Interstitial ordering on the stacked triangular lattice, with V₁, V₂, V₃, V₃′ and V₅

The infinite stacked triangular lattice consists of the integer points (x, y, z), with metric R² = x² + xy + y² + 2z². Each site has an occupation n = 0 or 1, and H = Σ V nᵢnⱼ, counting each pair once, with couplings labelled by symmetry class. The particles model guest atoms in the galleries of a layered host, ignoring any lower symmetry of the host.

class | R² | example | pairs per site
1 | 1 | (0,0,0) to (1,0,0) | 3
2 | 2 | (0,0,0) to (0,0,1) | 1
3 | 3 | (0,0,0) to (1,0,1), Δz = ±1 | 6
3′ | 3 | (0,0,0) to (1,1,0), Δz = 0 | 3
5 | 5 | (0,0,0) to (1,1,1) | 6

Bound the least energy per site E₀ at each filling θ from 0 to 1/2, for (V₁, V₂, V₃, V₃′, V₅) = (6, 2, 2, 1, −1), (6, 3, 2, 3, 1), (3, 1, 3, 1, 2) and (4, −1, 2, −1, 1).

With spatial averages θ = ⟨n⟩ and P = ⟨nᵢnⱼ⟩, the energy per site is E = 3V₁P₁ + V₂P₂ + 6V₃P₃ + 3V₃′P₃′ + 6V₅P₅. An inequality that holds in every state of a small cluster can be averaged over all the cluster's symmetry images. That makes it a linear constraint on these moments in any configuration, periodic or not. Below, a, b, c, … are the values on a cluster's sites, in order, and brackets give the classes of their pairs. Coexisting domains of two structures attain the chord between their points (θ, E). Kanamori's method proves a chord to be E₀ by writing E minus the chord as a sum of nonnegative terms.

For (6, 2, 2, 1, −1), E = 18P₁ + 2P₂ + 12P₃ + 3P₃′ − 6P₅. A search of periodic cells suggests these structures, with moments (θ, P₁, P₂, P₃, P₃′, P₅):
I: the empty lattice; (0, 0, 0, 0, 0, 0); E = 0
II: particles only where x − y + 3z ≡ 0 mod 6 (6-site cell); (1/6, 0, 0, 0, 1/18, 1/9); E = −1/2
III: particles only where x − y ≡ 0 mod 3 (3-site cell); (1/3, 0, 1/3, 0, 1/3, 1/3); E = −1/3
IV: particles only where x − y + 3z ≡ 0, 1, 3 mod 6 (6-site cell); (1/2, 1/6, 1/3, 1/6, 7/18, 4/9); E = 25/6

On the triangle a (0,1,0), b (1,2,0), c (2,0,1) [ab in class 3′; ac, bc in 5], the integer N = a+b−c has ⟨N⟩ = θ and ⟨N²⟩ = 3θ + 2P₃′ − 4P₅, so N(N−1) ≥ 0 gives L₁ = θ + P₃′ − 2P₅ ≥ 0.
Chord I–II is exact, as E + 3θ = 3L₁ + 18P₁ + 2P₂ + 12P₃ ≥ 0.
On the 6-site cluster a (0,0,0), b (1,0,0), c (0,1,0), d (0,0,1), e (1,0,1), f (0,1,1) [ab, ac, bc, de, df, ef in 1; ad, be, cf in 2; ae, af, bd, bf, cd, ce in 3], N = a+b+c+d+e+f has ⟨N⟩ = 6θ and ⟨N²⟩ = 6θ + 12P₁ + 6P₂ + 12P₃, so (N−1)(N−2) ≥ 0 gives L₂ = 1 − 6θ + 6P₁ + 3P₂ + 6P₃ ≥ 0.
Chord II–III is exact, as E − (θ − 2/3) = 3L₁ + (2/3)L₂ + 14P₁ + 8P₃ ≥ 0.
On (0,0,0), (0,1,0), (1,0,1) [ab in 1; ac, bc in 3], (a+b+c−1)(a+b+c−2) ≥ 0 gives L₃ = 1 − 3θ + P₁ + 2P₃ ≥ 0.
On (0,0,0), (1,0,0), (0,1,0) [all pairs in class 1], (a+b+c−1)(a+b+c−2) ≥ 0 gives L₄ = 1 − 3θ + 3P₁ ≥ 0.
On the sites of L₂, N = a+b+c+d+e+f has ⟨N⟩ = 6θ and ⟨N²⟩ = 6θ + 12P₁ + 6P₂ + 12P₃, so (N−2)(N−3) ≥ 0 gives L₅ = 1 − 4θ + 2P₁ + P₂ + 2P₃ ≥ 0.
Chord III–IV is exact, as E − (27θ − 28/3) = 3L₁ + 4L₃ + (10/3)L₄ + 2L₅ ≥ 0.

So at chemical potential μ the ground state has θ = 1/6 for −3 < μ < 1 and θ = 1/3 for 1 < μ < 27. A linear program at fixed θ also bounds E₀, starting from the range that the one-site moment leaves each term alone (Fréchet's inequalities). The table gives its bound at the θ of II, III and IV as larger clusters are admitted, and the worst gap there, relative to the 32/9 by which III beats a random arrangement with the same θ, which has E = 29/9.

θ | 1/6 | 1/3 | 1/2 | gap
each term alone (Fréchet) | −1 | −2 | −3 | 202%
plus L on ≤ 3 sites | −1/2 | −1 | 7/2 | 19%
plus L on ≤ 6 sites | −1/2 | −1/3 | 25/6 | 0

For (6, 3, 2, 3, 1), E = 18P₁ + 3P₂ + 12P₃ + 9P₃′ + 6P₅. The candidates are:
I: θ = 0, E = 0
V: particles only at (0,0,0), with periods (2,0,0), (0,2,0), (0,0,2) (8-site cell); (1/8, 0, 0, 0, 0, 0); E = 0
VI: particles only at (0,0,0), with periods (0,0,1), (2,0,0), (0,2,0) (4-site cell); (1/4, 0, 1/4, 0, 0, 0); E = 3/4
VII: particles only at (0,0,0), (1,1,0), (0,0,1), with periods (2,0,0), (0,2,0), (0,0,2) (8-site cell); (3/8, 1/12, 1/4, 1/12, 1/12, 1/12); E = 9/2
VIII: particles only where y ≡ 0 mod 2 (2-site cell); (1/2, 1/6, 1/2, 1/6, 1/6, 1/6); E = 9

Chord I–V is exact, as E = 18P₁ + 3P₂ + 12P₃ + 9P₃′ + 6P₅ ≥ 0.
On a (0,0,0), b (1,0,0), c (0,1,0), d (1,1,0), e (0,0,1), f (1,0,1), g (0,1,1), k (1,1,1) [ab, ac, bc, bd, cd, ef, eg, fg, fk, gk in 1; ae, bf, cg, dk in 2; af, ag, be, bg, bk, ce, cf, ck, df, dg in 3; ad, ek in 3′; ak, de in 5], N = a+b+c+d+e+f+g+k has ⟨N⟩ = 8θ and ⟨N²⟩ = 8θ + 20P₁ + 8P₂ + 20P₃ + 4P₃′ + 4P₅, so (N−1)(N−2) ≥ 0 gives L₆ = 1 − 8θ + 10P₁ + 4P₂ + 10P₃ + 2P₃′ + 2P₅ ≥ 0.
Chord V–VI is exact, as E − (6θ − 3/4) = (3/4)L₆ + (21/2)P₁ + (9/2)P₃ + (15/2)P₃′ + (9/2)P₅ ≥ 0.
On the tetrahedron a (−1,0,0), b (0,0,0), c (1,−1,1), d (0,1,1) [ab in 1; bc, bd in 3; cd in 3′; ac, ad in 5], N = a+b+c+d has ⟨N⟩ = 4θ and ⟨N²⟩ = 4θ + 2P₁ + 4P₃ + 2P₃′ + 4P₅, so (N−1)(N−2) ≥ 0 gives L₇ = 1 − 4θ + P₁ + 2P₃ + P₃′ + 2P₅ ≥ 0.
On the tetrahedron a (0,0,0), b (1,1,0), c (1,0,1), d (0,1,1) [cd in 1; ac, ad, bc, bd in 3; ab in 3′], N = a+b+c+d has ⟨N⟩ = 4θ and ⟨N²⟩ = 4θ + 2P₁ + 8P₃ + 2P₃′, so (N−1)(N−2) ≥ 0 gives L₈ = 1 − 4θ + P₁ + 4P₃ + P₃′ ≥ 0.
On the rhombus a (0,0,0), b (1,0,0), c (0,1,0), d (1,1,0) [ab, ac, bc, bd, cd in 1; ad in 3′], N = a+b+c+d has ⟨N⟩ = 4θ and ⟨N²⟩ = 4θ + 10P₁ + 2P₃′, so (N−1)(N−2) ≥ 0 gives L₉ = 1 − 4θ + 5P₁ + P₃′ ≥ 0.
On a (1,−1,0), b (−1,0,0), c (0,0,0), d (0,1,0), e (1,−1,1), f (−1,0,1), g (0,0,1), k (0,1,1) [ac, bc, cd, eg, fg, gk in 1; ae, bf, cg, dk in 2; ag, bg, ce, cf, ck, dg in 3; ab, ad, bd, ef, ek, fk in 3′; af, ak, be, bk, de, df in 5], N = a+b+c+d+e+f+g+k has ⟨N⟩ = 8θ and ⟨N²⟩ = 8θ + 12P₁ + 8P₂ + 12P₃ + 12P₃′ + 12P₅, so (N−2)(N−3) ≥ 0 gives L₁₀ = 3 − 16θ + 6P₁ + 4P₂ + 6P₃ + 6P₃′ + 6P₅ ≥ 0.
Chord VI–VII is exact, as E − (30θ − 27/4) = (3/4)L₇ + (3/2)L₈ + (9/4)L₉ + (3/4)L₁₀ ≥ 0.
On the centred triangle a (1,−1,0), b (−1,0,0), c (0,0,0), d (0,1,0) [ac, bc, cd in 1; ab, ad, bd in 3′], N = a+b+c+d has ⟨N⟩ = 4θ and ⟨N²⟩ = 4θ + 6P₁ + 6P₃′, so (N−1)(N−2) ≥ 0 gives L₁₁ = 1 − 4θ + 3P₁ + 3P₃′ ≥ 0.
On the sites of L₆, N = a+b+c+d+e+f+g+k has ⟨N⟩ = 8θ and ⟨N²⟩ = 8θ + 20P₁ + 8P₂ + 20P₃ + 4P₃′ + 4P₅, so (N−3)(N−4) ≥ 0 gives L₁₂ = 3 − 12θ + 5P₁ + 2P₂ + 5P₃ + P₃′ + P₅ ≥ 0.
Chord VII–VIII is exact, as E − (36θ − 9) = (9/4)L₇ + (3/4)L₉ + (3/2)L₁₁ + (3/2)L₁₂ ≥ 0.
So θ = 1/8 for 0 < μ < 6, θ = 1/4 for 6 < μ < 30 and θ = 3/8 for 30 < μ < 36. At θ = 1/2 the linear program's bound, with Fréchet's inequalities always kept, drops from 9 to 67/8 without L₇, 42/5 without L₁₁ and 17/2 without L₁₂. No other single L matters there.

For (3, 1, 3, 1, 2), E = 9P₁ + P₂ + 18P₃ + 3P₃′ + 12P₅. The candidates are:
I: θ = 0, E = 0
V: θ = 1/8, E = 0
VI: θ = 1/4, E = 1/4
IX: particles only at (0,0,0), (1,0,0), (1,1,0), with periods (2,0,0), (0,2,0), (0,0,2) (8-site cell); (3/8, 1/4, 0, 0, 1/4, 0); E = 3
X: particles only where z ≡ 0 mod 2 (2-site cell); (1/2, 1/2, 0, 0, 1/2, 0); E = 6

Chord I–V is exact, as E = 9P₁ + P₂ + 18P₃ + 3P₃′ + 12P₅ ≥ 0.
Chord V–VI is exact, as E − (2θ − 1/4) = (1/4)L₆ + (13/2)P₁ + (31/2)P₃ + (5/2)P₃′ + (23/2)P₅ ≥ 0.
On the parallelogram a (0,0,0), b (0,1,0), c (1,0,1), d (1,1,1) [ab, cd in 1; ac, bc, bd in 3; ad in 5], N = a+b+c+d has ⟨N⟩ = 4θ and ⟨N²⟩ = 4θ + 4P₁ + 6P₃ + 2P₅, so (N−1)(N−2) ≥ 0 gives L₁₃ = 1 − 4θ + 2P₁ + 3P₃ + P₅ ≥ 0.
Chord VI–IX is exact, as E − (22θ − 21/4) = (3/2)L₇ + (1/4)L₁₀ + 3L₁₃ + (9/2)P₃ + (9/2)P₅ ≥ 0.
Chord IX–X is exact, as E − (24θ − 6) = (5/2)L₇ + (1/2)L₁₂ + 2L₁₃ + (9/2)P₃ + (9/2)P₅ ≥ 0.
So θ = 1/8 for 0 < μ < 2, θ = 1/4 for 2 < μ < 22 and θ = 3/8 for 22 < μ < 24. At θ = 1/2 the linear program's bound drops from 6 to 95/16 without L₇. No other single L matters there.

For (4, −1, 2, −1, 1), E = 12P₁ − P₂ + 12P₃ − 3P₃′ + 6P₅. The candidates are:
I: θ = 0, E = 0
XI: particles only where 2x − 2y + 3z ≡ 0 mod 6 (6-site cell); (1/6, 0, 0, 0, 1/6, 0); E = −1/2
VI: θ = 1/4, E = −1/4
III: θ = 1/3, E = 2/3
VIII: θ = 1/2, E = 4

On (0,0,0), (1,1,0), (0,0,1) [ac in 2; ab in 3′; bc in 5], (b+c−a)(b+c−a−1) ≥ 0 gives L₁₄ = θ − P₂ − P₃′ + P₅ ≥ 0.
Chord I–XI is exact, as E + 3θ = 3L₁₄ + 12P₁ + 2P₂ + 12P₃ + 3P₅ ≥ 0.
On the octahedron a (0,0,0), b (1,0,0), c (0,1,0), d (1,0,1), e (0,1,1), f (1,1,1) [ab, ac, bc, de, df, ef in 1; bd, ce in 2; ad, ae, be, bf, cd, cf in 3; af in 5], N = a+b+c+d+e+f has ⟨N⟩ = 6θ and ⟨N²⟩ = 6θ + 12P₁ + 4P₂ + 12P₃ + 2P₅, so (N−1)(N−2) ≥ 0 gives L₁₅ = 1 − 6θ + 6P₁ + 2P₂ + 6P₃ + P₅ ≥ 0.
Chord XI–VI is exact, as E − (3θ − 1) = 3L₁₄ + L₁₅ + 6P₁ + 6P₃ + 2P₅ ≥ 0.
Chord VI–III is exact, as E − (11θ − 3) = 2L₁₃ + 3L₁₄ + L₁₅ + 2P₁ ≥ 0.
On a (0,0,0), b (1,0,0), c (2,0,0), d (0,1,0), e (1,1,0), f (0,2,0), g (1,0,1), k (0,1,1), l (1,1,1), add these lines, whose means follow the arrows:
  −(b + d + e) − 2(a + c + f) − 4(g + k + l) → −21θ
  2(gk + gl + kl) + ab + ad + bc + ce + df + ef → 12P₁
  ag + ak + bk + bl + cg + cl + dg + dl + eg + ek + fk + fl → 12P₃
  −(ae + bf + cd) → −3P₃′
  2(al + ck + fg) → 6P₅
Over 2⁹ states the least sum is −6, so L₁₆ = 2 − 7θ + 4P₁ + 4P₃ − P₃′ + 2P₅ ≥ 0.
Chord III–VIII is exact, as E − (20θ − 6) = (1/2)L₄ + (1/2)L₈ + L₁₄ + (5/2)L₁₆ ≥ 0.
So θ = 1/6 for −3 < μ < 3, θ = 1/4 for 3 < μ < 11 and θ = 1/3 for 11 < μ < 20. At θ = 1/2 the linear program's bound drops from 4 to 47/12 without L₁₆. No other single L matters there.

The searches whose results were kept took 0.2 s, with candidate clusters and inequalities already listed.